Two-electron density-matrix bounds for triplet ZnGe, (6e, 8o)

The bond length is set to 2.44 Å. H is the Coulomb Hamiltonian of 6 electrons in the 8 natural orbitals of a ³A₂ CASSCF/def2-SVP solution, with 28 inner orbitals (14 a₁, 2 a₂, 6 b₁, 6 b₂) kept full. This finite model is defined by its integrals in double precision, and its lower bounds say nothing about the continuum.

Orbitals (C2v labels; main atomic weights; outer means beyond the valence shells):
1 (a₁): σ; Ge 4s 80%, Zn 4s 16%
2 (a₁): σ; Zn 4s 56%, Ge 4p 27%
3 (b₁), 4 (b₂): Ge 4pπ
5 (a₁): nonbonding σ; Ge 4p 55%, Zn 4p 22%
6 (b₁), 7 (b₂): Zn 4pπ
8 (a₁): partly outer σ

The determinant Φ with occupations |22110000⟩ and unpaired spins up lies at −3852.6140 hartree. E is H's lowest triplet eigenvalue, in millihartree (mEh) from there, and −E will be called the correlation energy. How closely does each positivity condition bound E, and what does it forbid?

Energy bounds are rounded outwards (lower ones down, upper ones up). The gaps and percentages that follow come from the printed numbers, and are rounded down where marked ≥.

⟨H⟩ is linear in the one- and two-electron density matrices (the moments), so its minimum under conditions that every state obeys is a lower bound, here certified in interval arithmetic. The minimizing moments are called the optimum. With annihilators a, occupations n = a†a and their total N, ⟨B†B⟩ ≥ 0 for any linear combination B of monomials aa (D), a†a† (Q) or a†a (G). For aaa (T1) or a†aa (T2), the three-electron terms cancel in ⟨B†B + BB†⟩ ≥ 0. With S_z = S = 1, the sum rules are ⟨X(N↑ − 4)⟩ = ⟨X(N↓ − 2)⟩ = ⟨XS₊⟩ = 0 for X = 1 or a†a. They fix 6 ↑↑, 8 ↑↓ and 1 ↓↓ electron pairs, and 6, 24 and 15 hole pairs. The 876 distinct moments fill blocks of these sizes.
operators | A₁ | A₂ | B₁ | B₂
D, Q, ΔS_z = 0 | 24 | 8 | 16 | 16
D, Q, ΔS_z = ±1 | 8 | 4 | 8 | 8
G, ΔS_z = 0 | 48 | 16 | 32 | 32
G, ΔS_z = ±1 | 24 | 8 | 16 | 16
T1, ΔS_z = ±1/2 | 64 | 48 | 56 | 56
T1, ΔS_z = ±3/2 | 12 | 16 | 14 | 14
T2, ΔS_z = ±1/2 | 224 | 144 | 184 | 184
T2, ΔS_z = ±3/2 | 64 | 48 | 56 | 56

H couples Φ by V = 81 mEh to a function with occupations |20112000⟩ that lies Δ = 302 above it, so those two alone reach about Δ/2 − √(V² + Δ²/4) = −20. Full CI (384 ³A₂ functions) gives a state Ψ with the leading weights |22110000⟩ 0.884, |20112000⟩ 0.048, |21111000⟩ 0.022, |11111001⟩ 0.0056, |21011100⟩ 0.0045, |21101010⟩ 0.0045 and occupations 1.971, 1.839, 0.994, 0.994, 0.144, 0.020, 0.020, 0.017. Ψ proves E ≤ −59.087 and is numerically exact, so a lower bound's gap to that is its own slack. Among cheaper upper bounds, CISD (85 functions) gives −56.1, CISDT (227 functions) gives −58.25 and CISDTQ (349 functions) gives −59.080, with excitations counted by orbital occupations.

In the ladder, Pauli caps each spin orbital at one electron. An eigenvalue is the least value of a condition's mean square over B with coefficients of norm 1, and the last column has those below −10⁻⁵ of the next two conditions, at each optimum.
conditions | E ≥ | gap | gap over −E | seconds | eigenvalues
D | −1276 | 1216.913 | 2060% | 0.3 | Q −1.9, G −6.3
D+Pauli | −780 | 720.913 | 1220% | 0.3 | Q −0.92, G −3.3
DQ | −255.1 | 196.013 | 332% | 0.3 | G −0.78, T1 −0.31
DG | −72.08 | 12.993 | 22% | 0.5 | Q −0.028, T1 −0.031
DQG | −69.18 | 10.093 | 17% | 0.6 | T1 −0.0094, T2 −0.021
DQG+T1 | −65.48 | 6.393 | 11% | 1.2 | T2 −0.0073
DQG+T2 | −59.407 | 0.320 | 0.54% | 6.2 | –
DQG+T1+T2 | −59.407 | 0.320 | 0.54% | 6.5 | –

D alone lets orbital 2 [σ] hold 2.71 electrons, and Pauli closes 41% of the D gap.

The D+Pauli optimum violates Q, for example on orbitals 2 [σ] and 5 [nonbonding σ]. For B = a†₂↑a†₅↑, B†B = (1−n₂↑)(1−n₅↑) = 1 − n₂↑ − n₅↑ + n₂↑n₅↑ has the mean 0.016 in Ψ, but −0.770 in that optimum. In all, Q closes 73% of the D+Pauli gap. Imposing this inequality alone gives E ≥ −773, or 1.3% of the gain from Q. All of Q on these 2 orbitals gives E ≥ −765, or 2.9% of that gain.

The DQ optimum violates G, for example on orbitals 1, 2 [σ]. For B = a†₁↑a₂↓, B†B = (1−n₁↑)n₂↓ = n₂↓ − n₁↑n₂↓ has the mean 0.005 in Ψ, but −0.084 in that optimum. In all, G closes 95% of the DQ gap. Imposing this inequality alone gives E ≥ −254.0, or 0.6% of the gain from G. All of G on these 2 orbitals gives E ≥ −252.3, or 1.5% of that gain.

The DG optimum violates Q, for example on orbitals 3, 4 [Ge 4pπ]. For B = a†₃↑a†₄↑, B†B = (1−n₃↑)(1−n₄↑) = 1 − n₃↑ − n₄↑ + n₃↑n₄↑ has the mean 0.002 in Ψ, but −0.013 in that optimum. In all, Q closes 22% of the DG gap. Imposing this inequality alone gives E ≥ −71.84, or 8.3% of the gain from Q. All of Q on these 2 orbitals gives E ≥ −71.84, or 8.3% of that gain.

The DQG optimum violates T1, for example on orbitals 1 [σ], 4 [Ge 4pπ] and 7 [Zn 4pπ]. For B = a₇↑a₄↑a₁↓ (braces are anticommutators), {B†, B} = n₁↓n₄↑n₇↑ + (1−n₁↓)(1−n₄↑)(1−n₇↑) = 1 − n₁↓ − n₄↑ − n₇↑ + n₁↓n₄↑ + n₁↓n₇↑ + n₄↑n₇↑ has the mean 0.005 in Ψ, but −0.003 in that optimum. In all, T1 closes 37% of the DQG gap. Imposing this inequality alone gives E ≥ −69.15, or 0.8% of the gain from T1. All of T1 on these 3 orbitals gives E ≥ −69.15, or 0.8% of that gain.

The DQG optimum violates T2, for example on orbitals 1, 2 [σ] and 5 [nonbonding σ]. For B = a†₁↓a₅↑a₂↑, {B†, B} = (1−n₁↓)n₂↑n₅↑ + n₁↓(1−n₂↑)(1−n₅↑) = n₁↓ − n₁↓n₂↑ − n₁↓n₅↑ + n₂↑n₅↑ has the mean 0.011 in Ψ, but −0.004 in that optimum. In all, T2 closes 97% of the DQG gap. Imposing this inequality alone gives E ≥ −69.16, or 0.2% of the gain from T2. All of T2 on these 3 orbitals gives E ≥ −68.87, or 3.2% of that gain.

The DQG+T1 optimum violates T2, for example on orbitals 3, 4 [Ge 4pπ] and 6, 7 [Zn 4pπ]. Take B₁ = a†₇↓a₆↑a₄↑, B₂ = a†₇↓a₇↑a₃↑ and B₃ = a†₆↓a₇↑a₄↑.
rounded mean of | Ψ | DQG+T1
{B₁†, B₁} = n₄↑n₆↑(1−n₇↓) + (1−n₄↑)(1−n₆↑)n₇↓ = n₇↓ + n₄↑n₆↑ − n₄↑n₇↓ − n₆↑n₇↓ | 0.0146 | 0.0161
{B₂†, B₂} = n₃↑n₇↑(1−n₇↓) + (1−n₃↑)(1−n₇↑)n₇↓ | 0.0106 | 0.0096
{B₃†, B₃} = n₄↑(1−n₆↓)n₇↑ + (1−n₄↑)n₆↓(1−n₇↑) | 0.0066 | 0.0051
{B₁†, B₂} = [(1−n₇↓) + n₇↓]a†₄↑a†₆↑a₇↑a₃↑ = a†₄↑a†₆↑a₇↑a₃↑ | 0.0073 | 0.0106
{B₁†, B₃} = −[n₄↑ + (1−n₄↑)]a†₆↑a†₆↓a₇↓a₇↑ = −a†₆↑a†₆↓a₇↓a₇↑ | −0.0033 | −0.0055
{B₂†, B₃} = −[n₇↑ + (1−n₇↑)]a†₃↑a†₆↓a₇↓a₄↑ = −a†₃↑a†₆↓a₇↓a₄↑ | 0.0000 | 0.0002
For B = B₁ − B₂ + B₃, the last column gives ⟨B†B + BB†⟩ = 0.0161 + 0.0096 + 0.0051 − 2×0.0106 − 2×0.0055 − 2×0.0002 = −0.0018, against 0.0106 in Ψ. In all, T2 closes 95% of the DQG+T1 gap. Imposing this 3×3 block alone gains next to nothing. All of T2 on these 4 orbitals gives E ≥ −65.26, or 3.6% of the gain from T2.

The optima's moments, here and above, are uncertified. In this selection, n with no arrow counts both spins, and S is an orbital's spin.
rounded mean of | Ψ | DQG+T1+T2 | DQG+T1 | DQG | DQ
n₁ | 1.971 | 1.970 | 1.963 | 1.957 | 1.727
n₂ | 1.839 | 1.837 | 1.820 | 1.816 | 1.454
n₃, n₄ | 0.994 | 0.994 | 0.985 | 0.981 | 0.865
n₅ | 0.144 | 0.147 | 0.180 | 0.191 | 0.563
n₆, n₇ | 0.020 | 0.020 | 0.023 | 0.026 | 0.183
n₈ | 0.017 | 0.017 | 0.021 | 0.024 | 0.162
a†₅↑a†₅↓a₂↓a₂↑ | −0.208 | −0.208 | −0.205 | −0.215 | −0.241
a†₆↑a†₆↓a₂↓a₂↑ | −0.050 | −0.051 | −0.061 | −0.060 | −0.142
a†₅↑a†₅↓a₁↓a₁↑ | −0.038 | −0.038 | −0.037 | −0.037 | −0.107
S₃·S₄ | 0.244 | 0.244 | 0.236 | 0.232 | 0.155
S₃·S₅ | −0.007 | −0.007 | −0.007 | −0.009 | 0.032

So −59.407 ≤ E ≤ −59.087. CISD provably holds at least 56.1/69.18 ≥ 81.0% of the correlation energy by DQG, and 56.1/59.407 ≥ 94.4% by DQG+T1+T2.